Cutting a sawtooth ring of 5 triangles into fragments: lower bounds in the Hubbard model

The 10 sites have one orbital each, and the 15 bonds are 1–2–3–4–5, 1–5, 1–6, 1–7, 2–6, 2–8, 3–8, 3–9, 4–9, 4–10, 5–7 and 5–10. The Hamiltonian is H = −t Σ hᵢⱼ + U Σ nᵢ↑nᵢ↓, where hᵢⱼ = Σσ (c†ᵢσ cⱼσ + h.c.) hops along a bond. Here t = 1 and U = 4, so energies are in units of t.

We bound E₀, the lowest energy of this finite lattice model with 10 electrons, using interacting pieces of at most five sites.

Bounds are rounded outwards (lower ones down, upper ones up), unless marked “about”. Gaps and percentages come from the printed numbers.

From above, the best determinant found, which breaks spin symmetry with |n↑ − n↓| up to 0.72, gives −5.386 and a Lanczos vector of spin 0 over 63,504 determinants gives E₀ ≤ −7.181, with a hopping energy of −12.9. For a lower bound, put xᵢ = nᵢ − 1 and qᵢ = xᵢ²/2. Since Σxᵢ = 0, the on-site terms equal 4Σqᵢ, and any multiple μΣxᵢ can be subtracted. If H is cut into pieces, E₀ is at least the sum of their lowest eigenvalues, each taken over all electron numbers N and spins S (Anderson's bound).

Start with the connected triples. Each term is shared equally among those of the 25 pieces that contain it. Here μ = 1.2. Like pieces share a row.

piece | how many | N, S | energy ≥
−0.2(h₁₂ + h₂₃) + 0.4(q₁ + q₂ + q₃) − 0.12(x₁ + x₂ + x₃) | 5 | 4, 0 | −0.376
−0.2h₁₂ − (1/3)(h₁₆ + h₂₆) + 0.4(q₁ + q₂) + 0.8q₆ − 0.12(x₁ + x₂) − 0.24x₆ | 5 | 3, 1/2 | −0.648
−0.2h₁₂ − (1/3)h₁₇ + 0.4(q₁ + q₂) + 0.8q₇ − 0.12(x₁ + x₂) − 0.24x₇ | 10 | 4, 0 | −0.520
−(1/3)(h₁₆ + h₁₇) + 0.4q₁ + 0.8(q₆ + q₇) − 0.12x₁ − 0.24(x₆ + x₇) | 5 | 4, 0 | −0.642

So E₀ ≥ −5×0.376 − 5×0.648 − 10×0.520 − 5×0.642 = −13.530. The pieces' ground states disagree: ⟨h₁₂⟩ is 0.05 in {1, 2, 6} but 1.33 in {1, 2, 5} (the symmetry-averaged trial state has 0.69), and ⟨q₁⟩ is 0.126 in {1, 2, 6} but 0.307 in {1, 5, 10} (the trial state has 0.164). Moving a little of a term to the piece where it contributes the higher energy raises the sum.

The next table tunes the shares, then adds a free-electron piece that spans the whole graph (its minimum is −Σ|one-electron levels|), and then lets overlapping pieces trade terms Sᵢ·Sⱼ, xᵢxⱼ and longer hops that cancel in the sum. Each entry has its own tuned μ. A piece that lies inside a larger one is dropped.

pieces | how many | sites in each | equal | tuned | free piece | trades | gap/hopping energy | seconds
bonds | 15 | 2 | −21.668 | −21.623 | −13.316 | −13.316 | 48% | 0.1
stars (a site and its neighbours) | 5 | 5 | −7.974 | −7.656 | −7.656 | −7.618 | 3.4% | 0.7
connected triples | 25 | 3 | −13.338 | −8.650 | −8.544 | −8.522 | 10% | 0.8
triangles | 5 | 3 | −8.923 | −8.923 | −8.544 | −8.544 | 11% | 0.2
connected sets of four | 40 | 4 | −13.037 | −8.138 | −8.138 | −8.030 | 6.6% | 1.6

For the stars, the three steps remove 40%, 0% and 5% of the equal shares' gap. Without the free piece, the tuned bonds do worse than simply dropping U, which gives about −15.13.

Here is a whole certificate on the stars, with the shares from the column “trades” rounded. Here μ = 0.74. Copies are images under the symmetries of H. A piece's slack is its mean in the symmetry-averaged trial state less its bound.

piece | copies | N, S | energy ≥ | slack
−0.47(h₁₂ + h₂₃) − 0.03h₁₃ − 0.41(h₁₆ + h₃₈) − 0.02(h₁₈ + h₃₆) − 0.57(h₂₆ + h₂₈) + 0.5(q₁ + q₃) + 3q₂ + 2(q₆ + q₈) − 0.19(x₁ + x₃) − 0.4x₂ − 0.37(x₆ + x₈) − 0.27(x₁x₆ + x₃x₈) + 0.27(x₂x₆ + x₂x₈) + 0.07(S₁·S₆ + S₃·S₈) − 0.07(S₂·S₆ + S₂·S₈) | 5 | 4, 0 | −1.419 | 0.079
−0.06(h₁₂ + h₁₅ + h₂₃ + h₃₄ + h₄₅) + 0.03(h₁₃ + h₁₄ + h₂₄ + h₂₅ + h₃₅) − 0.02(h₁₆ + h₁₇ + h₂₆ + h₂₈ + h₃₈ + h₃₉ + h₄₉ + h₄,₁₀ + h₅₇ + h₅,₁₀) + 0.02(h₁₈ + h₁,₁₀ + h₂₇ + h₂₉ + h₃₆ + h₃,₁₀ + h₄₇ + h₄₈ + h₅₆ + h₅₉) + 0.04(x₁ + x₂ + x₃ + x₄ + x₅) | 1 | free | −0.580 | 0.098

So E₀ ≥ −5×1.419 − 0.580 = −7.675. The slacks of all copies add up to 0.493, which is this certificate's gap up to rounding, and 80% of that lies in the piece on {1, 2, 3, 6, 8} and its images. The best entry in the table of all the cuts gives −7.618 ≤ E₀ ≤ −7.181.